The Hartree–Fock weight in benzoyl chloride, from energy moments

Benzoyl chloride, C₇H₅ClO, has the SMILES ClC(=O)c1ccccc1, whose order numbers its heavy atoms. It is held planar, with these (y, z) in Å: Cl1 (1.27, 3.27), C2 (−0.25, 2.32), O3 (−1.30, 2.90), C4 (−0.07, 0.85), C5 (1.18, 0.22), C6 (1.26, −1.17), C7 (0.10, −1.94), C8 (−1.16, −1.32), C9 (−1.24, 0.07). Hydrogens lie on the outer bisectors, with C–H = 1.09 Å. Ĥ is the Coulomb Hamiltonian of 8 of its 10 valence π electrons (64 electrons in all are frozen) in 8 orbitals: π₂² π₃² π₄² π₅² of Hartree–Fock (RHF) in 6-31G, and the 4 virtual π combinations closest to the STO-3G space. Its rounded integrals define a finite-basis problem, not the continuum one. Energies are in mEh, with totals counted from E(RHF) = −802.179 Eh. The Fock levels are π₂ −523 (16% each on C6 and C7), π₃ −464 (83% on Cl1), π₄ −369 (32% on C4), π₅ −363 (27% each on C6 and C9), π₆ 122 (28% on C2), π₇ 208 (27% on C9), π₈ 265 (29% on C2) and π₉ 439 (19% on C4). Percentages are uncertified weights of orbitals on atoms and, below, of vectors in excitations i → a of the RHF determinant (only the largest are listed).

ψ is the lowest of 1764 ¹A′ states (in Cs), with energy E₀. Bound w = |⟨Φ|ψ⟩|², for the RHF determinant Φ, from its Lanczos coefficients a_k (diagonal) and b_k, which encode its energy moments, and a sharp floor under the second level. Bounds are rounded outwards. Widths are taken from the printed bounds; other table entries, intermediate steps and diagnostics use unrounded values.

As exceptions, (V/D)², the share of the variance and the share of the slack come from the printed numbers.

The second ¹A′ level (46% π₅ → π₆), rounded down, is β = 159. A verified Cholesky factorization of Ĥ − β plus a rank-one term proves that only ψ lies below it (this step needs the whole matrix, and is not timed below). So w is Φ's whole weight below 159. These are the heaviest excitations in ψ, each with the norm V and mean energy D of its part of ĤΦ, and the first-order weight (V/D)² (all uncertified):
excitation | coupling V | energy D | (V/D)² | weight in ψ
π₅² → π₇² | 82 | 656 | 0.016 | 0.017
π₄ π₅ → π₆ π₇ | 72 | 689 | 0.011 | 0.015
π₂ π₅ → π₇ π₉ | 76 | 1188 | 0.0041 | 0.0091
π₄ π₅ → π₇ π₈ | 67 | 809 | 0.0069 | 0.0087
π₄² → π₆² | 48 | 665 | 0.0052 | 0.0073

Their V² make up 45% of the variance, b₁² = 232.53². With a₁ = 0, Cantelli's inequality gives w ≥ 159²/(159² + 232.53²) ≈ 0.318. Next, a₂ = 858.12, so the Ritz values are 429.06 ∓ √(429.06² + 232.53²) = −58.96 and 917.08. As E₀ is below the first, averaging (Ĥ − 917.08)² in Φ gives w ≤ (232.53² + 917.08²)/976.04² ≈ 0.940 (Gauss). For the other side, the pivots of the Lanczos matrix minus β start from d₁ = −159, with d₂ = 858.12 − 159 + 232.53²/159 = 1039.2. Closing the chain with a* = β + b₂²/d₂ = 159 + 396.19²/1039.2 = 310.0 makes β an eigenvalue, with the levels −95.5, 159 and 1104.6 (Gauss–Radau) and the lowest eigenvector (1, −0.4105, 0.4011). No spectrum with these moments has less weight below β (Chebyshev–Markov–Stieltjes), so w ≥ 1/(1 + 0.4105² + 0.4011²) ≈ 0.752.

Repeating this for 9 steps (26 ms to find a_k and b_k), the lowest levels also enclose E₀ (Lehmann, Ritz). The last column uses the uncertified w = 0.90487:
k | a_k | b_k | d_k | a* | E₀ ≥ | E₀ ≤ | w ≥ | w ≤ | width/(1 − w)
1 | 0 | 233 | −159 | −181 | −340.1 | 0 | 0.318 | 1 | 7.2
2 | 858 | 396 | 1039 | 310 | −95.5 | −58.9 | 0.752 | 0.940 | 2.0
3 | 1257 | 635 | 947 | 585 | −75.5 | −67.0 | 0.857 | 0.917 | 0.63
4 | 1715 | 719 | 1130 | 617 | −71.0 | −68.9 | 0.890 | 0.909 | 0.20
5 | 1896 | 800 | 1279 | 659 | −69.87 | −69.35 | 0.9007 | 0.9060 | 0.056
6 | 2364 | 1069 | 1706 | 829 | −69.58 | −69.44 | 0.9037 | 0.9054 | 0.018
7 | 2053 | 1004 | 1224 | 982 | −69.518 | −69.470 | 0.90448 | 0.90510 | 0.0065
8 | 2067 | 906 | 1085 | 916 | −69.500 | −69.483 | 0.90472 | 0.90496 | 0.0025
9 | 2221 | 958 | 1305 | 862 | −69.4924 | −69.4870 | 0.904821 | 0.904909 | 0.00093

At k = 3, 80% of the slack is in the lower bound, whose spectrum puts 0.084 at 159. The true second level has 1.9×10⁻⁵, and the heaviest excited levels have 0.021 at 444 (29% π₄ π₅ → π₆ π₇), 0.0080 at 524 (30% π₅² → π₇²) and 0.0056 at 576 (16% π₅² → π₆²), uncertified. Lowering β to 45 or −24 would leave w ≥ 0.740 or 0.363. Knowing E₀ = −69.49 would give Eckart's w ≥ 159/228.49 ≈ 0.695, and Gordon's w ≤ 1/(1 + (69.49/232.53)²) ≈ 0.919, and then [0.877, 0.908] at k = 2, [0.8985, 0.9055] at k = 3 and [0.9034, 0.9051] at k = 4.